Density-matrix conditions for a triangular prism in the extended Hubbard model

The six sites have one orbital each, and the nine bonds are 1–2–3, 4–5–6, 1–3, 1–4, 2–5, 3–6 and 4–6. The Hamiltonian is H = −t Σ hᵢⱼ + U Σ nᵢ↑nᵢ↓ + V Σ (nᵢ − 1)(nⱼ − 1), where hᵢⱼ = Σσ (c†ᵢσ cⱼσ + h.c.) hops along a bond. Here t = 1, U = 12 and V = 2 on the bonds, so energies are in units of t.

We bound E₀, the lowest energy of this finite lattice model with seven electrons and any spin, by minimizing ⟨H⟩ under conditions that every two-electron density matrix obeys. The dual solutions are verified in interval arithmetic.

Bounds are rounded outwards (lower ones down, upper ones up, after a tiny safety margin that can shift even round values). Gaps, gains and their percentages come from the printed numbers.

The one-electron levels are −3, −1, 0 (twice) and 2 (twice), so seven free electrons leave an open shell, with three in the two orbitals at 0. The best determinant found, with Sᶻ = 5/2, gives E₀ ≤ 9.001 and a Lanczos vector of spin 1/2 over 300 determinants gives E₀ ≤ 8.224, a correlation energy of 0.777.

Averaged over spin rotations and the 12 permutations of the sites that preserve H, the one- and two-electron density matrices have 50 distinct entries, which fix ⟨H⟩ and are tied by ⟨Σnᵢ⟩ = 7 and ⟨c†c(Σnᵢ − 7)⟩ = 0. Condition D asks for ⟨A†A⟩ ≥ 0 for every combination A of products cc, which gives blocks of 21 singlet and 15 triplet pairs. Alone, it lets all 21 electron pairs take the ground state of two electrons with the one-body terms divided by 6, after the products of charges are expanded. That energy is at least −2.4765 for a singlet and −2.4250 for a triplet, so E₀ ≥ 18 + 21×(−2.4765) = −34.0065. This puts 3.72 electrons in one orbital.

Q does the same for c†c†, and G for c†c less a constant, with 36 charge and 36 spin operators. T1 and T2 ask for ⟨A†A + AA†⟩ ≥ 0 with A made of ccc or of c†cc, in which three-electron terms cancel; T2 has 216 spin-½ and 90 spin-3/2 operators. Symmetry splits the blocks further.

conditions | largest block | seconds | E₀ ≥ | gap/correlation energy
DQ | 8 | 0.03 | −2.349 | 1361%
DG | 10 | 0.04 | 4.978 | 418%
DQG | 10 | 0.06 | 6.749 | 190%
DQG + T1 | 18 | 0.1 | 7.341 | 114%
DQG + T2 terms within a bond | 17 | 0.09 | 6.877 | 173%
DQG + T2 terms on any two sites | 26 | 0.08 | 7.099 | 145%
DQG + T1 + T2 | 56 | 0.3 | 7.492 | 94%
DQG at Sᶻ = ½, without the spin average | 20 | 0.1 | 6.982 | 160%

The optima found violate the missing conditions by these lowest eigenvalues, for A with a unit vector of coefficients over distinct products of spin orbitals.

optimum | Q (singlet, triplet) | G (charge, spin) | T1 (spin ½, 3/2) | T2 (spin ½, 3/2)
D | −1.9, −1.9 | −6.9, −9.3 | −2.1, −2.1 | −9.3, −9.3
DQ | imposed | −1.4, −0.91 | −0.49, −0.34 | −1.5, −0.98
DG | −0.14, −0.030 | imposed | −0.21, −0.069 | −0.26, −0.18
DQG | imposed | imposed | −0.11, −0.068 | −0.17, −0.089
DQG + T1 | imposed | imposed | imposed | −0.037, −0.035

A most violated T2 operator at the DQG optimum has 0%, 79% and 21% of its weight on one, two and three sites. Of the 0.743 that T1 and T2 gain together, T1 alone brings 80% and T2 within bonds 17%. Taking one block out of DQG lowers its unrounded bound by 9.036 for G's charge block, 1.730 for Q's singlets, 0.324 for G's spin block, 0.080 for D's singlets, 0.008 for Q's triplets and 0.001 for D's triplets. Some of the uncertified optimal moments compare with the symmetry-averaged trial state's as follows.

moment | DQ | DQG | all five | trial state
⟨n₁↑n₁↓⟩ | 0.167 | 0.177 | 0.187 | 0.188
⟨h₁₂⟩ | 0.327 | 0.568 | 0.529 | 0.535
⟨h₁₄⟩ | 0.205 | 0.645 | 0.682 | 0.591
⟨S₁·S₂⟩ | −0.013 | −0.107 | −0.116 | −0.106
⟨S₁·S₄⟩ | −0.001 | −0.271 | −0.266 | −0.186
natural occupation 3 | 1.073 | 1.308 | 1.362 | 1.308
natural occupation 4 | 1.073 | 1.308 | 1.362 | 1.308
natural occupation 5 | 0.933 | 0.457 | 0.442 | 0.490

As the electron number N varies, the first three rungs give these lower bounds.

N | best determinant | trial spin | E₀ ≤ | DQ | DG | DQG | last gap/correlation energy
3 | −1.198 | 1/2 | −2.403 | −4.151 | −2.821 | −2.785 | 32%
4 | −3.315 | 0 | −4.847 | −8.947 | −5.255 | −5.255 | 27%
5 | −2.996 | 1/2 | −4.121 | −13.625 | −5.366 | −5.366 | 111%
6 | −1.366 | 0 | −1.920 | −18.001 | −2.543 | −2.454 | 96%
7 | 9.001 | 1/2 | 8.224 | −2.349 | 4.978 | 6.749 | 190%
8 | 20.122 | 0 | 19.354 | 13.943 | 15.684 | 18.955 | 52%
9 | 35.052 | 1/2 | 34.157 | 32.169 | 29.546 | 33.713 | 50%